The order of the levels of a one-electron model of Gd⁵⁺

In the continuum in three dimensions, H = −½∇² + V(r) in atomic units, with V(r) = −(6 + 58/(1 + 4.2(e^(1.4r) − 1)))/r. The parameters are round model values. A level's label starts with its number of radial nodes plus ℓ + 1. In what order do the bound levels come, as 59 spin-½ particles fill them, and how short a proof does each step have?

Bounds are rounded outwards (lower ones down, upper ones up), and each staircase's heights away from the curve that it bounds, sometimes with an extra margin. Gaps between levels come from the printed numbers.

At a fixed energy ε, w = √r times the radial function obeys w″ = Qw in the variable ln r, with Q = (ℓ + ½)² + 2r²(V − ε). By Sturm's theorem its zeros count the sector's levels below ε, and raising Q can only remove zeros. So a staircase above Q can prove that one level is below ε, and a staircase below Q that the next is above. The table lists consecutive levels from a validated integration, leaving out the deepest, with the running number of states. It then gives the gap to the next level, between the middles of their intervals and relative to the lower one's binding energy, a separating ε, and the fewest steps found for the two staircases, with at most 60 each and round radii.

level | E between | states | gap | ε | steps
3s | −65.64 and −65.63 | 12 | 9.0% | – | none found
3p | −59.76 and −59.75 | 18 | 19% | −52 | 31 + 24
3d | −48.36 and −48.35 | 28 | 65% | −33 | 8 + 11
4s | −16.96 and −16.95 | 30 | 14% | – | none found
4p | −14.62 and −14.61 | 36 | 29% | −12 | 32 + 25
4d | −10.36 and −10.35 | 46 | 51% | −7 | 12 + 5
4f | −5.086 and −5.085 | 60 | 2.7% | – | none found
5s | −4.948 and −4.947 | 62 | 16% | – | none found
5p | −4.139 and −4.138 | 68 | 33% | −3.2 | 24 + 29
5d | −2.793 and −2.792 | 78 | – | – | –
In this model the 59 particles leave one place free in 4f.

Two of these pairs of staircases are written out below. On a step of height ±k², let a be k times its length in ln r. Then y = w′/w becomes k(y + k tanh a)/(k + y tanh a) for +k², and k(y − k tan a)/(k + y tan a) for −k². A finite first step starts w at y = k, and the last step adds a zero if it's entered with y < −k. A wall is an infinitely high step, which starts w at zero or ends the count. Each row gives the radius where a step ends, its height (proved in interval arithmetic), a, the new y and the zeros so far. The proof itself uses unrounded a and y.

For 3d < −33, Q = 6.25 − 12r + 66r² − 580r/(21e^(1.4r) − 16), and a staircase above Q must give at least one zero:
r | height | a | y | zeros
0.05 | 6.26 | – | 2.502 | 0
0.08 | 1.37 | 0.5501 | 1.492 | 0
0.11 | −0.48 | 0.2206 | 0.9011 | 0
0.145 | −1.78 | 0.3686 | 0.3060 | 0
0.275 | −2.74 | 1.059 | −1.989 | 0
0.38 | 0.07 | 0.08556 | −5.485 | 0
0.66 | 16.71 | 2.257 | 4.751 | 1
∞ | wall | – | – | 1

For 4s > −33, Q = 0.25 − 12r + 66r² − 580r/(21e^(1.4r) − 16), and a staircase below Q must give at most three zeros:
r | height | a | y | zeros
0.00125 | 0.09 | – | 0.3000 | 0
0.0031 | −0.14 | 0.3398 | 0.1307 | 0
0.0057 | −0.46 | 0.4131 | −0.1536 | 0
0.0092 | −0.87 | 0.4465 | −0.6516 | 0
0.0155 | −1.57 | 0.6536 | −2.678 | 0
0.045 | −4.26 | 2.200 | 0.05700 | 1
0.068 | −5.82 | 0.9960 | −3.538 | 1
0.37 | −9.37 | 5.185 | 0.7498 | 3
0.47 | −6.31 | 0.6009 | −0.8070 | 3
0.6 | −1.92 | 0.3384 | −1.628 | 3
∞ | 6.14 | – | k ≈ 2.478 | 3

For 4d < −7, Q = 6.25 − 12r + 14r² − 580r/(21e^(1.4r) − 16), and a staircase above Q must give at least two zeros:
r | height | a | y | zeros
0.05 | 6.26 | – | 2.502 | 0
0.078 | 1.24 | 0.4952 | 1.484 | 0
0.105 | −0.69 | 0.2469 | 0.8789 | 0
0.135 | −2.17 | 0.3702 | 0.2494 | 0
0.175 | −3.47 | 0.4834 | −0.6806 | 0
0.27 | −4.79 | 0.9491 | −6.599 | 0
0.59 | −6.66 | 2.017 | −0.1907 | 1
0.72 | −5.18 | 0.4532 | −1.354 | 1
0.87 | −2.76 | 0.3144 | −2.578 | 1
1.1 | 2.21 | 0.3487 | −4.968 | 1
1.65 | 19.68 | 1.799 | 12.78 | 2
∞ | wall | – | – | 2

For 4f > −7, Q = 12.25 − 12r + 14r² − 580r/(21e^(1.4r) − 16), and a staircase below Q must give no zeros:
r | height | a | y | zeros
0.16 | 1.65 | – | 1.285 | 0
0.245 | −0.31 | 0.2372 | 0.7381 | 0
0.75 | −1.5 | 1.370 | −1.333 | 0
1.15 | 1.24 | 0.4760 | −1.789 | 0
∞ | 9.47 | – | k ≈ 3.077 | 0